Quantum Max Cut on a graph with 7 vertices and 12 edges

On 7 qubits, hᵢⱼ = (1 − SWAPᵢⱼ)/2 projects on a singlet. Bound the top eigenvalue λ of Σ hᵢⱼ over the 12 edges 1–2, 2–3, 2–4, 2–5, 2–6, 3–4, 3–5, 3–6, 4–5, 4–6, 5–6, 6–7.

Bounds are rounded outwards (lower ones down, upper ones up). Percentages come from the printed bounds, and the share of λ that the matching achieves is rounded down.

Any state's score bounds λ from below. A maximum cut, {1,3,4,5,7} | {2,6}, misses 2–6, 3–4, 3–5, 4–5, and scores 8/2 as a product state. Singlets on the matching 2–5, 3–4, 6–7 leave 1/4 on the other edges, and score 3 + 9/4 = 5.25.

From above, a star of d edges has Σh ≤ (d+1)/2, so the positive parts of 2⟨h⟩ − 1 form a fractional matching. Its dual, yᵢ + yⱼ ≥ 1 with y = 1 on {6} and 1/2 on {1…5} (0 elsewhere), gives λ ≤ (12 + 3.5)/2 = 7.75.

Squares of Hermitian operators are nonnegative, and expand by h² = h and {hᵢⱼ, hᵢₖ} = (hᵢⱼ + hᵢₖ − hⱼₖ)/2. Images are under the 12 symmetries generated by (4 5), (3 4) and (1 7)(2 6).
  (9 − 4(h₁₂ + h₂₃ + h₂₄ + h₂₅) − 2h₂₆)² = 81 − 28(h₁₂ + h₂₃ + h₂₄ + h₂₅) − 16h₂₆ − 8(h₁₃ + h₁₄ + h₁₅ + h₃₄ + h₃₅ + h₄₅) − 4(h₁₆ + h₃₆ + h₄₆ + h₅₆), weight 1, 2 images
  (10 − 5h₁₂ − 4(h₂₃ + h₂₄ + h₂₅) − 2h₂₆)² = 100 − 40h₁₂ − 34(h₂₃ + h₂₄ + h₂₅) − 19h₂₆ − 10(h₁₃ + h₁₄ + h₁₅) − 5h₁₆ − 8(h₃₄ + h₃₅ + h₄₅) − 4(h₃₆ + h₄₆ + h₅₆), weight 2, 2 images
  (3 − 2(h₃₄ + h₃₅ + h₄₅))² = 9 − 6(h₃₄ + h₃₅ + h₄₅), weight 10
The weighted sum is ≥ 0, with constant 2×81 + 2×2×100 + 10×9 = 652. Dropping non-edges, each coefficient of −h should reach 108:
  1–2, 6–7: 28 + 2×40 = 108
  2–3, 2–4, 2–5, 3–6, 4–6, 5–6: 28 + 4 + 2×34 + 2×4 = 108
  2–6: 2×16 + 2×2×19 = 108
  3–4, 3–5, 4–5: 2×8 + 2×2×8 + 10×6 = 108
So λ ≤ 652/108 < 6.0371.

Diagonalization certifies 5.61803 ≤ λ ≤ 5.61804. Measured from the lower end, the stars are 38% off and these squares 7.5%. At level k of a hierarchy, a semidefinite program finds the best sum of squares of degree-k polynomials in Paulis or swaps:
  Pauli level 1 (7 moments): λ ≤ 6.3751, 13% off
  swap level 1 (26 moments): λ ≤ 5.6515, 0.60% off
  Pauli level 2 (26 moments): λ ≤ 5.6371, 0.34% off
  swap level 2 (41 moments, 0.2 s): λ ≤ 5.61804, <0.001% off

Uncertified ⟨h⟩ at swap level 1 (in brackets, one of several top eigenstates, symmetrized), for one edge of each symmetry class: 0.85 (0.89) on 1–2, 0.36 (0.34) on 2–3, 0.30 (0.30) on 2–6, 0.50 (0.50) on 3–4. The relaxation puts 7.564 on the 21 pairs within {1…7}, where a total spin ≥ 1/2 allows (7 − 1)(7 + 3)/8 = 7.5. That constraint alone gives 5.6477, closing 11% of the gap.

Total spin 7/2 scores 0. For each lower total spin S, the top eigenvalue, and its bound from swap level 1 with ⟨hS²⟩ = S(S+1)⟨h⟩ imposed:
  S = 5/2, irrep [6,1], dimension 7 − 1 = 6: x/2 ≈ 3.096, where x² − 7x + 5 = 0; bound 3.097
  S = 3/2, irrep [5,2], dimension 21 − 7 = 14: x/2 ≈ 5.016, where x⁴ − 24x³ + 199x² − 660x + 696 = 0; bound 5.024
  S = 1/2, irrep [4,3], dimension 35 − 21 = 14: x/2 ≈ 5.618, where x² − 18x + 76 = 0; bound 5.648
Only S = 1/2 has a bound reaching λ.

By the printed squares alone, the matching achieves 5.25/6.0371 ≥ 86.9% of λ.